Raising a lower bound a few Pauli strings at a time: one Cr–O σ bond and one lone pair of CrO₄²⁻

CrO₄²⁻, tetrahedral at the metal. Bond lengths in Å: Cr–O5 1.65. We keep 4 electrons in 3 localized RHF/def2-SVP orbitals, and freeze the other 54. Filled in the mean field: 1 = σ(Cr–O5), 2 = p(O2). Empty: 3 = σ*(Cr–O5).

Let a_p and b_p remove an up and a down electron from orbital p, and E_pq = a_p†a_q + b_p†b_q. Then H = Σ h_pq E_pq + ½ Σ (pq|rs) (E_pq E_rs − δ_qr E_ps) is defined by these rounded integrals, with h_pq = h_qp and (pq|rs) = (qp|rs) = (rs|pq). Any others are set to zero. That can drop small repulsion integrals, apart from their mean field, which we add to h. With that and the rounding, this H is only a model of the active space. Energies are in millihartree.
h11 = −1550, h22 = −1240, h33 = −910, h12 = 7, h13 = 2, h23 = −11
(11|11) = 709, (11|22) = 257, (11|33) = 509, (22|22) = 658, (22|33) = 309, (33|33) = 533
(12|12) = 3, (13|13) = 141, (23|23) = 23
(11|12) = 7, (11|13) = −87, (11|23) = −36, (22|12) = −3, (22|13) = 44, (22|23) = 67, (33|12) = −11, (33|13) = 61, (33|23) = −37
(12|13) = −16, (12|23) = 3, (13|23) = −9

Number the spin orbitals so that c_p = a_p and c_(p+3) = b_p. The Jordan–Wigner transformation gives each a qubit, with c_j = Z_1⋯Z_(j−1)(X_j + iY_j)/2, so that its occupation is (1 − Z_j)/2. Then H is the average of this sum and its image under the exchange of up and down, j ↔ j + 3:
−2233.5 + 501.5 Z1 + 358 Z2 − 92.5 Z3 + 2.5 Y1Y2 + 2.5 X1X2 − 24 Y2Y3 − 24 X2X3 + 127 Z1Z2 + 184 Z1Z3 + 177.25 Z1Z4 + 128.5 Z1Z5 + 254.5 Z1Z6 − 20.5 Y1Y3 − 20.5 X1X3 + 143 Z2Z3 + 164.5 Z2Z5 + 154.5 Z2Z6 + 133.25 Z3Z6 + 31.5 Y1Z2Y3 + 31.5 X1Z2X3 + 10 Z1Y2Y3 + 10 Z1X2X3 − 3.5 Y1Y2Z4 − 3.5 X1X2Z4 + 18 Z1Y5Y6 + 18 Z1X5X6 + Y1Y2Z3 + 1.5 Y1Y2Z5 + 5.5 Y1Y2Z6 + X1X2Z3 + 1.5 X1X2Z5 + 5.5 X1X2Z6 − 33.5 Y2Y3Z5 − 33.5 X2X3Z5 + 18.5 Y2Y3Z6 + 18.5 X2X3Z6 + 43.5 Y1Z2Y3Z4 + 43.5 X1Z2X3Z4 + 0.75 Y1Y2Y4Y5 + 1.5 Y1Y2X4X5 + 1.5 Y1Y2Y5Y6 + 1.5 Y1Y2X5X6 − 22 Y1Z2Y3Z5 − 30.5 Y1Z2Y3Z6 + 0.75 X1X2X4X5 + 1.5 X1X2Y5Y6 + 1.5 X1X2X5X6 − 22 X1Z2X3Z5 − 30.5 X1Z2X3Z6 + 5.75 Y2Y3Y5Y6 + 11.5 Y2Y3X5X6 + 5.75 X2X3X5X6 − 8 Y1Z2Y3Y4Y5 − 8 X1Z2X3Y4Y5 − 8 Y1Z2Y3X4X5 − 4.5 Y1Z2Y3Y5Y6 − 4.5 Y1Z2Y3X5X6 − 8 X1Z2X3X4X5 − 4.5 X1Z2X3Y5Y6 − 4.5 X1Z2X3X5X6 + 35.25 Y1Z2Y3Y4Z5Y6 + 70.5 Y1Z2Y3X4Z5X6 + 35.25 X1Z2X3X4Z5X6

E₀ is the lowest energy of this finite-basis H for N↑ = 2 up and N↓ = 2 down electrons. ⟨H⟩ is linear in the moments, the expectation values of Pauli strings. As H is real, we can take the state to be real. Then strings with an odd number of Y's have moment zero, and so do those that change N↑ by an odd number. We also average the state over the exchange, so that images have the same moment. Minimizing ⟨H⟩ over all values of the moments that meet a chosen set of necessary conditions is a semidefinite program, and gives a lower bound (the moment or sum-of-squares hierarchy, or bootstrap).

The conditions that we impose are:
- Box bounds: every moment is within ±1.
- The square O†O has ⟨O†O⟩ ≥ 0 for every real combination O of the operators in a chosen basis, so that their moment matrix ⟨A†B⟩ is positive semidefinite. The basis can hold 1 and any string that is quadratic in the fermions: a single Z, or X or Y on each of two qubits with Z's between them, times i if it has one Y. The matrix has two blocks: mixed, for those that change N↑ by one, and same-spin, for the others. A moment enters the program when it first appears in H or in a condition, so a larger basis can bring new unknowns. So we test a candidate on the known part of its matrix, leaving out the operators whose products with it are new moments.
- Sum rules: ⟨(2N↑ − 4)P⟩ = ⟨(2N↓ − 4)P⟩ = 0 for every operator P that the basis can hold, where 2N↑ = 3 − Z1 − Z2 − Z3 and 2N↓ = 3 − Z4 − Z5 − Z6.

This H is small enough to diagonalize, so we do that first. To make a trial state, we take the main kets of the exact lowest state, and optimize and round their amplitudes. This trial state, which we don't normalize, gives an upper bound. Its kets give the qubits in order, with Z = 1 on 0 and Z = −1 on 1.
ψ = 200|110110⟩ − 23|011011⟩ − 5|011110⟩ − 5|110011⟩ − 4|101101⟩ − 2|011101⟩ − 2|101011⟩
Its energy is U ≈ −3207.835, and its correlation energy, counted from its first ket, is 16.8. By the gap we mean U minus the lower bound, and by a gain or loss a rise or fall of the lower bound. We also use E₀ to judge our progress and decide when to stop.

We start with these operators in the basis:
Block same-spin: all but iY4X5, Y4Y5, iY4Z5X6, Y4Z5Y6, X4X5, iX4Y5, X4Z5X6, iX4Z5Y6, iY5X6, Y5Y6, X5X6 and iX5Y6
The bound is then −3414.0.

At each step we look for single operators or small groups that would rule out the current minimizer, and shortlist them, mainly by cheap estimates that use ψ. We try each candidate by solving again, and keep the one that raises the bound most per operator. Those that we show or work through are picked afterwards: the winner, and a sample that favours large gains and violations. Choices are made before rounding, and ties or very near ties are broken arbitrarily. Gains, losses and computed bounds follow from the rounded gaps, so a very small gain or loss shows as zero. Moments, matrix entries, weights and other diagnostics are each rounded from unrounded values, so they can disagree in the last digits, or show as zero when small. Numbers are computed in floating point unless they are called proved. Proved bounds are rounded outwards, and the windows between them come from the printed numbers, as do percentages. By the minimizer we mean the optimal moments, taken near their analytic centre if they aren't unique.

The dual solution is a certificate: it writes ⟨H⟩ as the bound plus nonnegative terms, such as weighted squares. A term's slack is its value in ψ, so the slacks add up to the gap and show where the bound, or ψ, falls short. In a tight certificate, an operator's square can therefore have a large weight only if the operator nearly annihilates ψ. A certificate's split into squares isn't unique, so squares that we quote in different places can come from different splits. In tables, O combines the new operators, and perhaps some already in the basis, so that its square has a negative average at the minimizer.

Step 1. The gap is 206.2. We try 22 candidates, and show 6.
Terms with most slack, taking at most one from each block: 71(1 + ⟨Y1Z2Y3X4Z5X6⟩) has 55; 35(1 + ⟨Y1Z2Y3Y4Z5Y6⟩) has 27.
The off-diagonal moments that lower the minimizer's energy most, relative to ψ, are ⟨Y1Z2Y3X4Z5X6⟩ = −1 (−0.23 in ψ; coefficient 70.5 in ⟨H⟩, counting every term with this moment), ⟨Y1Z2Y3Y4Z5Y6⟩ = −1 (−0.23 in ψ; coefficient 35.25 in ⟨H⟩) and ⟨X1Z2X3X4Z5X6⟩ = −1 (−0.23 in ψ; coefficient 35.25 in ⟨H⟩).
add | O | ⟨O†O⟩ | in ψ | gain
Y4Z5Y6 | Y1Y2 + X1X2 − Y4Z5Y6 | −3.0 | 1.1 | 116.9
Y4Z5Y6, X4Z5X6, Y5Y6 | Y1Y2 + X1X2 + 0.7 Y5Y6 − 0.5 Y4Z5Y6 − 0.5 X4Z5X6 | −5.3 | 1.6 | 185.3
X4X5 | Y1Y2 + X1X2 + X4X5 | −3.0 | 1.1 | 20.9
X4Z5X6 | Y1Y2 + X1X2 − X4Z5X6 | −3.0 | 1.1 | 116.9
X5X6 | Y1Y2 + X1X2 + X5X6 | −3.0 | 1.1 | 26.7
iY1Z2Z3X4, Y1Z2Z3Y4, X2Z3Z4X5 | Y1Z2Z3Y4 + 0.7 iY1Z2Z3X4 − 0.7 X2Z3Z4X5 | −0.82 | 0.63 | 1.5
We keep Y4Z5Y6.

Step 2. The gap is 89.3. We try 22 candidates, and show 11.
(a) The minimizer has ⟨X1Z2X3Y4Y5⟩ = 1 (0.00 in ψ; coefficient −8 in ⟨H⟩), ⟨X1Z2X3X4X5⟩ = 1 (0.00 in ψ; coefficient −8 in ⟨H⟩) and ⟨Z1Z2⟩ = 0.95. For O = Y1Y2 + X1X2 − X4Z5X6,
⟨O†O⟩ = 3 − 2⟨Z1Z2⟩ − 2⟨X1Z2X3Y4Y5⟩ − 2⟨X1Z2X3X4X5⟩ = 3.00 − 1.90 − 2.00 − 2.00 = −2.90, against 1.1 in ψ.
Adding X4Z5X6 would constrain ⟨X1Z2X3X4Z5X6⟩, ⟨X1Z2X3Y4Y5⟩, ⟨X1Z2X3X4X5⟩, ⟨X1Z2X3Y5Y6⟩ and ⟨X1Z2X3X5X6⟩, whose box-bound terms have slack 27 + 8 + 8 + 4 + 4 = 51. It gains 50.0.
(b) The minimizer has ⟨Y1Y2Y5Y6⟩ = −1 (0.00 in ψ; coefficient 1.5 in ⟨H⟩) and ⟨Y2Y3X5X6⟩ = −1 (−0.04 in ψ; coefficient 11.5 in ⟨H⟩). For O = X2Z3Z4X5 − 0.7 Y1Z2Z3Z4Z5Y6 − 0.7 Y3Z4Z5Y6,
⟨O†O⟩ = 1.98 + 1.4⟨Y1Y2Y5Y6⟩ + 1.4⟨Y2Y3X5X6⟩ = 1.98 − 1.40 − 1.40 = −0.82, against 1.9 in ψ.
Adding Y1Z2Z3Z4Z5Y6, X2Z3Z4X5 and Y3Z4Z5Y6 would constrain ⟨Y2Y3X5X6⟩ and ⟨Y1Y2Y5Y6⟩, whose box-bound terms have slack 11 + 2 = 13. They gain 1.4.
Gains from other candidates: Y4Y5 → 13.0; Y4Y5 and X4X5 → 25.0; Y4Y5, X4X5 and X4Z5X6 → 59.2; Y4Y5, X4Z5X6 and Y5Y6 → 72.2; X4X5 → 13.0; X4Z5X6, Y5Y6 and X5X6 → 75.7; Y5Y6 → 22.4; X5X6 → 22.4; iY1Z2Z3Z4Z5X6, iX2Z3Y4 and iX2Z3Z4Y5 → 1.4.
We keep X4Z5X6.

Step 3. The gap is 39.3. We try 22 candidates.
Terms with most slack: 12(1 + ⟨Y2Y3X5X6⟩) has 11; the square of Y1Z2Y3 + X1Z2X3 − 0.97 iY1Z2X3 + 1.53 + … with weight 39 has 6; 5.8(1 + ⟨Y2Y3Y5Y6⟩) has 6.
Off the diagonal, the energy is lowered most by ⟨Y2Y3X5X6⟩ = −1 (−0.04 in ψ; coefficient 11.5 in ⟨H⟩), ⟨Y1Z2Y3X4Z5X6⟩ = −0.31 (−0.23 in ψ; coefficient 70.5 in ⟨H⟩), ⟨Y2Y3Y5Y6⟩ = −1 (−0.04 in ψ; coefficient 5.75 in ⟨H⟩) and ⟨X2X3X5X6⟩ = −1 (−0.04 in ψ; coefficient 5.75 in ⟨H⟩).
As a check, we then solve for each operator not yet in block same-spin, with these gains: iY4X5 → 0.0; Y4Y5 → 5.2; iY4Z5X6 → 0.2; X4X5 → 5.2; iX4Y5 → 0.0; iX4Z5Y6 → 0.2; iY5X6 → 0.0; Y5Y6 → 18.4; X5X6 → 18.4; iX5Y6 → 0.0.
The best of these is also the best of our candidates. We keep Y5Y6.

Step 4. The gap is 20.93. We try 22 candidates, and show 8.
(a) The minimizer has ⟨Y1Y2X4X5⟩ = −1 (0.00 in ψ; coefficient 1.5 in ⟨H⟩), ⟨Y1Y2Y4Y5⟩ = −1 (0.00 in ψ; coefficient 0.75 in ⟨H⟩), ⟨X1X2X4X5⟩ = −1 (0.00 in ψ; coefficient 0.75 in ⟨H⟩) and ⟨Z1Z2⟩ = 0.92. For O = Y1Y2 + X1X2 + Y4Y5 + X4X5,
⟨O†O⟩ = 4 − 4⟨Z1Z2⟩ + 2⟨Y1Y2Y4Y5⟩ + 4⟨Y1Y2X4X5⟩ + 2⟨X1X2X4X5⟩ = 4.00 − 3.68 − 2.00 − 4.00 − 2.00 = −7.68, against 0.15 in ψ.
Adding Y4Y5 and X4X5 would constrain ⟨Y1Y2X4X5⟩, ⟨Y1Y2X5X6⟩, ⟨X1X2X5X6⟩, ⟨Y1Y2Y4Y5⟩ and ⟨X1X2X4X5⟩, whose box-bound terms have slack 1.5 + 1.5 + 1.5 + 0.8 + 0.8 = 6.1. They gain 6.36, and separately they gain 3.80 and 3.78.
(b) The minimizer has ⟨Y1Y2X5X6⟩ = −1 (0.00 in ψ; coefficient 1.5 in ⟨H⟩) and ⟨X1X2X5X6⟩ = −1 (0.00 in ψ; coefficient 1.5 in ⟨H⟩). For O = Y1Y2 + X1X2 + X5X6,
⟨O†O⟩ = 3 − 2⟨Z1Z2⟩ + 2⟨Y1Y2X5X6⟩ + 2⟨X1X2X5X6⟩ = 3.00 − 1.84 − 2.00 − 2.00 = −2.84, against 1.1 in ψ.
Adding X5X6 would constrain ⟨X2X3X5X6⟩, ⟨Y1Y2X5X6⟩ and ⟨X1X2X5X6⟩, whose box-bound terms have slack 5.5 + 1.5 + 1.5 = 8.5. It gains 7.31.
Gains from other candidates: Y4Y5 → 3.80; Y4Y5, X4X5 and X5X6 → 10.82; Y1Z2Z3Y4, iY2Z3Z4X5 and X2Z3Z4X5 → 1.13; iY1Z2Z3Z4Z5X6, iX2Z3Z4Y5 and iY3Z4Z5X6 → 1.31; X1Z2Z3X4, Y2Z3Z4Y5 and iX2Z3Z4Y5 → 1.13; iX1Z2Z3Z4Y5, iY2Z3X4 and X2Z3X4 → 1.13.
We keep X5X6.

If a square averages to −v at the minimizer, forcing it up to zero should raise the bound by about kv²/2, where k is its stiffness. A new operator often gains more than that, since it allows other squares too. One extra solve gives the stiffness of every square: 1/k = gᵀ(∇²Φ)⁻¹g, where g is the gradient of that average with respect to the independent moments, and Φ = −μ Σ log det is the interior-point solver's barrier, summed over the blocks and scalar inequalities, at the central path's point with μ = gap/200. These estimates can be a poor guide, so we leave them out at steps where box bounds account for much of the gap.

Step 5. The gap is 13.62. We try 23 candidates, and show 9.
Terms with most slack: the square of Z1 + 0.98 Z4 + 0.93 Y1Z2Y3 + 1.48 + … with weight 42 has 6.4; 1.5(1 + ⟨Y1Y2X4X5⟩) has 1.5.
(a) The minimizer has ⟨Y1Y2X4X5⟩ = −1 (0.00 in ψ; coefficient 1.5 in ⟨H⟩) and ⟨Z2⟩ = −0.96. For O = X2Z3Z4X5 − 0.7 Y1Z2Z3Y4 − 0.7 iX2Z3Z4Y5,
⟨O†O⟩ = 1.98 + 1.4⟨Y1Y2X4X5⟩ + 1.4⟨Z2⟩ = 1.98 − 1.40 − 1.34 = −0.76, against 0.59 in ψ.
Adding Y1Z2Z3Y4, X2Z3Z4X5 and iX2Z3Z4Y5 would give the enlarged matrix the lowest eigenvalue −0.39, whose eigenvector's square has stiffness 66, which suggests a gain of 5.0. They gain 1.08.
(b) The minimizer has ⟨Y1Y2Y4Y5⟩ = −1 (0.00 in ψ; coefficient 0.75 in ⟨H⟩) and ⟨Z1Z2⟩ = 0.91. For O = Y1Y2 + X1X2 + Y4Y5,
⟨O†O⟩ = 3 − 2⟨Z1Z2⟩ + 2⟨Y1Y2Y4Y5⟩ + 2⟨Y1Y2X4X5⟩ = 3.00 − 1.82 − 2.00 − 2.00 = −2.82, against 1.1 in ψ.
Adding Y4Y5 would give eigenvalue −0.95 and stiffness 16, so we expect 7.2. It gains 2.41.
Gains from other candidates: Y4Y5 and X4X5 → 3.51; X4X5 → 2.41; iY1Z2Z3X4, X1Z2Z3X4 and Y2Z3Z4Y5 → 1.02; iY1Z2Z3X4, X2Z3Z4X5 and iX2Z3Z4Y5 → 0.54; Y1Z2Z3Z4Y5, iX1Z2Z3Z4Y5 and iY2Z3X4 → 1.02; Y1Z2Z3Z4Y5, iY2Z3X4 and X2Z3X4 → 0.54; X1Z2Z3X4, iY2Z3Z4X5 and Y2Z3Z4Y5 → 1.08.
We keep Y4Y5.

Step 6. The gap is 11.21. We try 22 candidates, and show 6.
(a) The minimizer has ⟨X1X2X4X5⟩ = −1 (0.00 in ψ; coefficient 0.75 in ⟨H⟩), ⟨Z1Z2⟩ = 0.91 and ⟨Y1Y2X4X5⟩ = −0.20. For O = X1X2 + 0.8 X4X5 + 0.7 Y1Y2,
⟨O†O⟩ = 2.13 + 1.6⟨X1X2X4X5⟩ − 1.4⟨Z1Z2⟩ + 1.12⟨Y1Y2X4X5⟩ = 2.13 − 1.60 − 1.27 − 0.22 = −0.96, against 0.78 in ψ.
Adding X4X5 would give eigenvalue −0.82 and stiffness 4.1, so we expect 1.4. It gains 1.10.
(b) The minimizer has ⟨Z2⟩ = −0.96. For O = X1Z2Z3Z4X5 − 0.7 iX1Z2Z3Z4Y5 − 0.7 Y2Z3Y4,
⟨O†O⟩ = 1.98 + 1.4⟨Z2⟩ + 1.4⟨X1X2X4X5⟩ = 1.98 − 1.34 − 1.40 = −0.76, against 0.59 in ψ.
Adding X1Z2Z3Z4X5, iX1Z2Z3Z4Y5 and Y2Z3Y4 would give eigenvalue −0.39 and stiffness 21, so we expect 1.6. They gain 0.55.
Gains from other candidates: iY4X5 → 0.06; iX1Z2Z3Y4, iY2Z3Z4X5 and Y2Z3Z4Y5 → 0.55; iX1Z2Z3Y4, iY2Z3Z4X5 and X2Z3Z4X5 → 0.55; X1Z2Z3Z4X5, Y2Z3Y4 and iX2Z3Y4 → 0.55.
We keep X4X5.

Step 7. The gap is 10.11.
Off the diagonal, the energy is lowered most by ⟨Y1Z2Y3X4Z5X6⟩ = −0.31 (−0.23 in ψ; coefficient 70.5 in ⟨H⟩), ⟨Y1Z2Y3Y4Z5Y6⟩ = −0.31 (−0.23 in ψ; coefficient 35.25 in ⟨H⟩), ⟨X1Z2X3X4Z5X6⟩ = −0.31 (−0.23 in ψ; coefficient 35.25 in ⟨H⟩) and ⟨Y2Y3X5X6⟩ = −0.25 (−0.04 in ψ; coefficient 11.5 in ⟨H⟩).
We find no single operator or small group that rules out the minimizer.
A larger group can help where its members can't. So when progress is slow, we may also add many of a block's operators at once, and repeatedly drop those that the certificate needs least. Of the groups along the way that are small enough for one step (never over 14) and keep over 15% of the gain that the pruning starts with, we take the one that gains most per operator. Blocks that lack fewer than four operators are left out. A dash means that the operators added gain too little to be worth pruning, or that pruning left no such group.
block | missing operators | gain from all | group left by pruning | its gain | per operator
same-spin | 6 | 0.00 | – | – | –
mixed | 36 | 10.10 | iY1Z2Z3Z4Z5X6, Y1Z2Z3Z4Z5Y6, X1Z2Z3Z4Z5X6, iY2Z3Z4X5, Y2Z3Z4Y5, X2Z3Z4X5, iX2Z3Z4Y5, iX3Y4 | 7.40 | 0.93
We keep iY1Z2Z3Z4Z5X6, Y1Z2Z3Z4Z5Y6, X1Z2Z3Z4Z5X6, iY2Z3Z4X5, Y2Z3Z4Y5, X2Z3Z4X5, iX2Z3Z4Y5 and iX3Y4.

Step 8. The gap is 2.713. We try 37 candidates, and show 6.
Terms with most slack: the square of Z4 + 0.99 Y1Z2Y3 + 0.99 X1Z2X3 − 0.96 iY1Z2X3 + … with weight 35 has 1.5; the square of iY1Z2Z3Z4Z5X6 − 0.58 X1Z2Z3Z4Z5X6 − 0.42 X2Z3Z4X5 − 0.4 Y1Z2Z3Z4Z5Y6 + … with weight 81 has 0.5.
The minimizer has ⟨Y2Y3Y5Y6⟩ = −0.123 (−0.04 in ψ; coefficient 5.75 in ⟨H⟩), ⟨Z2Z5⟩ = 0.979 (1.000 in ψ) and ⟨Z2⟩ = −0.9895. For O = iY2Z3Z4X5 + 0.5 Y2Z3Z4Y5 − 0.5 X2Z3Z4X5 + 0.1 iX3Z4Z5Y6,
⟨O†O⟩ = 1.51 + 2⟨Z2⟩ + 0.2⟨Y2Y3Y5Y6⟩ + 0.5⟨Z2Z5⟩ = 1.5100 − 1.9790 − 0.0246 + 0.4895 = −0.0041, against 0.0039 in ψ.
Adding iX3Z4Z5Y6 would bring in the new moment ⟨X2Y3X5Y6⟩, and give eigenvalue −0.0079 and stiffness 15000, so we expect 0.47. It gains 0.536.
Gains from other candidates: iX5Y6 → 0.019; iY1Z2Z3X4, Y1Z2Z3Y4 and iX1Z2Z3Y4 → 0.967; X1Z2Z3X4 → 0.113; iX1Z2Z3Y4 → 0.266; Y3Z4Z5Y6 → 0.474.
We keep iX3Z4Z5Y6. The new certificate has iX3Z4Z5Y6 in the square of iY1Z2Z3Z4Z5X6 + 0.68 iY2Z3Z4X5 − 0.67 X1Z2Z3Z4Z5X6 + 0.12 iX3Z4Z5Y6 + …, with weight 58, and its cross terms with iX3Z4Z5Y6 supply −14 of the coefficient −30.5 of ⟨Y1Z2Y3Z6⟩ in ⟨H⟩.

Step 9. The gap is 2.177. We try 36 candidates, and show 9.
The minimizer has ⟨X2Y3X5Y6⟩ = −0.10 (0.04 in ψ; coefficient 0 in ⟨H⟩), ⟨X2X3X5X6⟩ = −0.11 (−0.04 in ψ; coefficient 5.75 in ⟨H⟩), ⟨Z2⟩ = −0.99 and ⟨Z3Z6⟩ = 0.97. For O = iX2Z3Z4Y5 + 0.9 Y2Z3Z4Y5 + 0.9 iY3Z4Z5X6 − 0.9 iX3Z4Z5Y6,
⟨O†O⟩ = 3.43 + 1.8⟨Z2⟩ + 1.8⟨X2X3X5X6⟩ + 1.8⟨X2Y3X5Y6⟩ − 1.62⟨Z3Z6⟩ = 3.43 − 1.78 − 0.20 − 0.18 − 1.57 = −0.30, against 0.016 in ψ.
Adding iY3Z4Z5X6 would bring in the new moment ⟨Y2X3Y5X6⟩, and give eigenvalue −0.11 and stiffness 380, so we expect 2.3, except that a gain can't exceed the gap. It gains 1.087.
Gains from other candidates: iY5X6 → 0.020; iX5Y6 → 0.984; iY1Z2Z3X4 and Y1Z2Z3Y4 → 0.588; Y2Z3Z4Z5Y6 and iX2Z3Z4Z5Y6 → 0.698; Y3Y4 → 0.020; iY3Z4X5 and Y3Z4Y5 → 0.695; Y3Z4Z5Y6 → 0.883; X3Z4Z5X6 → 1.075.
We keep iY3Z4Z5X6. The new certificate has iY3Z4Z5X6 in the square of iY1Z2Z3Z4Z5X6 − 0.64 X1Z2Z3Z4Z5X6 − 0.32 Y1Z2Z3Z4Z5Y6 − 0.22 iY3Z4Z5X6 + …, with weight 112.

With 16 operators added, the bound is −3208.925 and the gap is 1.090. We stop here to keep the program small.

Gains from completing one block: same-spin → 0.148; mixed → 1.079.
Putting every allowed operator into the basis would leave a gap of 0.011.

A cheaper search takes the candidate with the highest score per operator at each step, without trying the others. Let −v be the lowest eigenvalue that the candidate's block would have at the minimizer, and s the average in ψ of that eigenvector's square. From the same start, each score picks up to 14 operators, and stops sooner if it finds no candidate that fits. These are its picks, and the gap after each:
By the violation v: Y5Y6 → 179.5; X5X6 → 163.3; Y4Z5Y6 → 55.1; X4Z5X6 → 13.62; Y4Y5 and X4X5 → 10.11.
By the relative violation v/(v + s): Y4Z5Y6 → 89.3; X4Z5X6 → 39.3; Y5Y6 → 20.93; X5X6 → 13.62; Y4Y5 → 11.21; X4X5 → 10.11.
By their product v²/(v + s): Y4Y5 and X4X5 → 165.2; Y4Z5Y6 → 64.3; X4Z5X6 → 30.1; Y5Y6 → 14.57; X5X6 → 10.11.
The search above, which also added many operators at once and pruned them, left 2.713 after 14 operators.

The sum-of-squares certificate for the conditions that we chose, rounded to rational numbers and verified in exact arithmetic, proves E₀ ≥ −3208.925. These are some of its main squares:
weight | operator | slack
172 | iY1Z2Z3Z4Z5X6 − 0.65 X1Z2Z3Z4Z5X6 − 0.32 Y1Z2Z3Z4Z5Y6 + 0.22 iX3Y4 + … | 0.18
142 | Y1Z2Y3 + 0.98 iX1Z2Y3 + 0.39 Z4 + 0.36 Z3 + … | 0.61
55 | Y2Y3 + iX2Y3 + 0.99 Z6 + 0.98 Z4 + … | 0.28
44 | iY2Z3Z4X5 − 0.95 X2Z3Z4X5 + 0.95 Y2Z3Z4Y5 + 0.9 iX2Z3Z4Y5 + … | 0.02
8.3 | iX2Z3Z4Y5 + 0.5 Y2Z3Z4Y5 − 0.5 X2Z3Z4X5 + 0.49 iY3Z4Z5X6 + … | 0.002
0.74 | X1X2 − 0.86 iX1Y2 − 0.66 Z3 + 0.5 Z6 + … | 0.003
To see why iY1Z2Z3Z4Z5X6 and X1Z2Z3Z4Z5X6 go together, note that iY1Z2Z3Z4Z5X6|110110⟩ = X1Z2Z3Z4Z5X6|110110⟩. So this ket of ψ is annihilated by iY1Z2Z3Z4Z5X6 − X1Z2Z3Z4Z5X6. Its square averages to 0.055 in ψ, against 1.0 for iY1Z2Z3Z4Z5X6 alone.
Note that Y1Z2Y3|110110⟩ = −iX1Z2Y3|110110⟩. So this ket of ψ is annihilated by Y1Z2Y3 + iX1Z2Y3. Its square averages to 0.055 in ψ, against 1.0 for Y1Z2Y3 alone.
Note that Y2Y3|110110⟩ = −iX2Y3|110110⟩. So this ket of ψ is annihilated by Y2Y3 + iX2Y3. Its square averages to 0.002 in ψ, against 1.0 for Y2Y3 alone.

With the trial state, we have proved −3208.925 ≤ E₀ ≤ −3207.834, a window of 1.091, or 6.5% of ψ's correlation energy. Our earlier diagonalization gave E₀ ≈ −3207.845, so the lower bound is off by 1.080 and the upper by 0.011.